Barta's bound for the Heisenberg model on a 9-site fragment of the simple cubic lattice

For 9 spins 1/2, H = Σ Sᵢ·Sⱼ over 10 bonds: 1–5, 2–3, 2–6, 3–4, 3–7, 4–5, 4–8, 6–7, 7–8, 8–9. Bound the lowest energy E with total Sᶻ = 1/2, and the step from E to the lowest energy with Sᶻ = 3/2.

Bounds are rounded outwards (lower ones down, upper ones up) unless marked “about”. Errors and the step's range come from the printed bounds.

Rotating the sublattice {3,5,6,8} by π about z (Marshall) makes every exchange element −1/2, so E ≥ min Hψ/ψ for any ψ > 0 on the 126 configurations with 4 spins down. By Lieb–Mattis the ground state has spin (5 − 4)/2 = 1/2, so E is its energy. If a counts antiparallel bonds, ψ = 1 has Hψ/ψ = 2.5 − a. As a is at most 10 and averages 10×2×4×5/(9×8) = 50/9, −7.5 ≤ E ≤ −3.055.

Take ψ = tᵃ with t = 1.34. Exchanging an antiparallel bond's spins adds −½t^(the change in a) to the diagonal energy. The worst configuration at each a:
a | configurations | down spins of the worst | Hψ/ψ
10 | 1 | {3,5,6,8} | −2.5 − ½(t⁻¹ + 2t⁻² + 3t⁻³ + 4t⁻⁴) ≥ −4.674
9 | 3 | {1,3,6,8} | −2 − ½(t + 4t⁻² + 2t⁻³ + 2t⁻⁴) ≥ −4.510
8 | 6 | {2,5,7,8} | −1.5 − ½(3 + 4t⁻¹ + t⁻²) ≥ −4.771
7 | 21 | {1,2,7,8} | −1 − ½(t² + t + 2 + 2t⁻¹ + t⁻²) ≥ −4.593
6 | 31 | {5,6,7,8} | −0.5 − ½(t⁴ + t² + 2 + 2t⁻¹) ≥ −4.757
5 | 35 | {1,6,7,8} | −½(t⁴ + 2t² + t + 1) ≥ −4.578
4 | 21 | {2,3,4,5} | 0.5 − ½(2t⁴ + t² + t) ≥ −4.292
3 | 7 | {6,7,8,9} | 1 − ½(2t⁴ + t²) ≥ −3.122
2 | 1 | {2,3,6,7} | 1.5 − ½(2t⁴) ≥ −1.725
So E ≥ −4.771. Raising t worsens the row a = 6, and lowering it a = 8. Numerically, those values of a hold 16% and 19% of the true state's weight.

For comparison, H is the sum of the stars of 2 and 3 bonds around {3,5,6,8}, with the minima −(2 + 2)/4 and −(3 + 2)/4, so E ≥ −2×1 − 2×1.25 = −4.5.

The eigenvector certifies −4.23927 ≤ E ≤ −4.23926. Barta's and Rayleigh's bounds, each optimized, with parameters counted after symmetry and errors relative to that upper end:
  tᵃ (1 parameter): −4.768 (12%) and −3.990 (5.9%)
  a factor per bond and site (18 parameters): −4.398 (3.7%) and −4.179 (1.4%)
  + pairs at distance 2 (29 parameters): −4.350 (2.6%) and −4.2300 (0.22%)
  + all pairs (35 parameters, 0.1 s): −4.337 (2.3%) and −4.2322 (0.17%)
Rayleigh's best t is about 1.499, and at its unrounded value Barta's bound is about −6.4.

With 3 spins down, such functions give [−3.448, −3.3493]. So by them alone the step lies between −3.448 + 4.2322 = 0.7842 and −3.3493 + 4.337 = 0.9877. That sector's eigenvector certifies [−3.35465, −3.35464], and the two eigenvectors narrow the difference to [0.88461, 0.88463].